An electron in a nanocrystal of cubic symmetry with 30 facets

In nm, the crystal is cut out by x ≤ 4 and 3x + y + z ≤ 14, with their images under every permutation and sign change of x, y and z. Bound the lowest eigenvalue λ of the continuum −∇² with hard walls, and the confinement energy 38.1λ/m meV for an effective mass of m = 0.1 electron masses.

Bounds are rounded outwards (lower ones down, upper ones up). Gaps, percentages and energies in meV come from the printed bounds.

facet | copies | corners | area | distance from (0, 0, 0) | copies×area/distance
x = 4 | 6 | (4, 0, −2), (4, 2, 0), (4, 0, 2), (4, −2, 0) | 8 | 4 | 12
3x + y + z = 14 | 24 | (4, 2, 0), (7/2, 7/2, 0), (14/5, 14/5, 14/5), (7/2, 0, 7/2), (4, 0, 2) | 13√11/5 | 14√11/11 | 1716/35

The volume is 64 + 1456/5 = 1776/5, and a ball of that volume has a lower level (Faber–Krahn), so λ ≥ 0.5113. A trial state that is constant on scaled copies of the surface gives λ ≤ π²Σ(area/distance)/(3×volume) ≈ π²×61.029/(3×355.20), at most 0.5653.

The section at height z or −z has the area S = 60 − 4z − z² for 0 ≤ z ≤ 2, 196/3 − 28z/3 + z²/3 for 2 ≤ z ≤ 14/5, −392/3 + 392z/3 − 74z²/3 for 14/5 ≤ z ≤ 7/2 and 392 − 168z + 18z² for 7/2 ≤ z ≤ 4. By Faber–Krahn in the plane it costs at least V = (2.4048255…)²π/S, so the lowest level of −f″ + Vf is a lower bound. With each slab's least V, integrate −f″ + Vf = 0.493f downwards from f(4) = 0:

down to z | largest S | V ≥ | −f′/f
3.75 | 15.13 | 1.20 | 4.06
3.5 | 24.50 | 0.741 | 2.05
3.25 | 33.458 | 0.543 | 1.36
3 | 39.33 | 0.461 | 1.01
2.75 | 42.19 | 0.430 | 0.794
2.5 | 44.08 | 0.412 | 0.646
2.25 | 46.02 | 0.394 | 0.534
2 | 48.00 | 0.378 | 0.446
1.75 | 49.94 | 0.363 | 0.372
1.5 | 51.75 | 0.351 | 0.307
1.25 | 53.44 | 0.339 | 0.250
1 | 55.00 | 0.330 | 0.196
0.75 | 56.44 | 0.321 | 0.146
0.5 | 57.75 | 0.314 | 0.098
0.25 | 58.94 | 0.308 | 0.050
0 | 60.00 | 0.302 | 0.0019

With no node and f still growing at the middle, λ ≥ 0.493. Among states even under x → −x, y → −y and z → −z, Liu's Crouzeix–Raviart bound (9630 faces) puts the first two levels above 0.499 and 1.56. Given the second, Lehmann–Goerisch turns each Ritz upper bound into a lower one, here with polynomials on 72 tetrahedra:

degree | functions | lower | upper | gap/upper | time
2 | 115 | 0.5209 | 0.5289 | 1.5% | 10 ms
3 | 366 | 0.52343 | 0.52396 | 0.10% | 30 ms
4 | 842 | 0.52359 | 0.52374 | 0.029% | 80 ms
6 | 2757 | 0.523648 | 0.523674 | 0.0050% | 0.4 s

With 0.523648 ≤ λ ≤ 0.523674, the energy is 199.509 to 199.520 meV, of which Faber–Krahn proves 98% and the slices 94%. The lowest level that is odd under x → −x lies in [1.06755, 1.06800], by the same method, so it is 207.21 to 207.40 meV higher.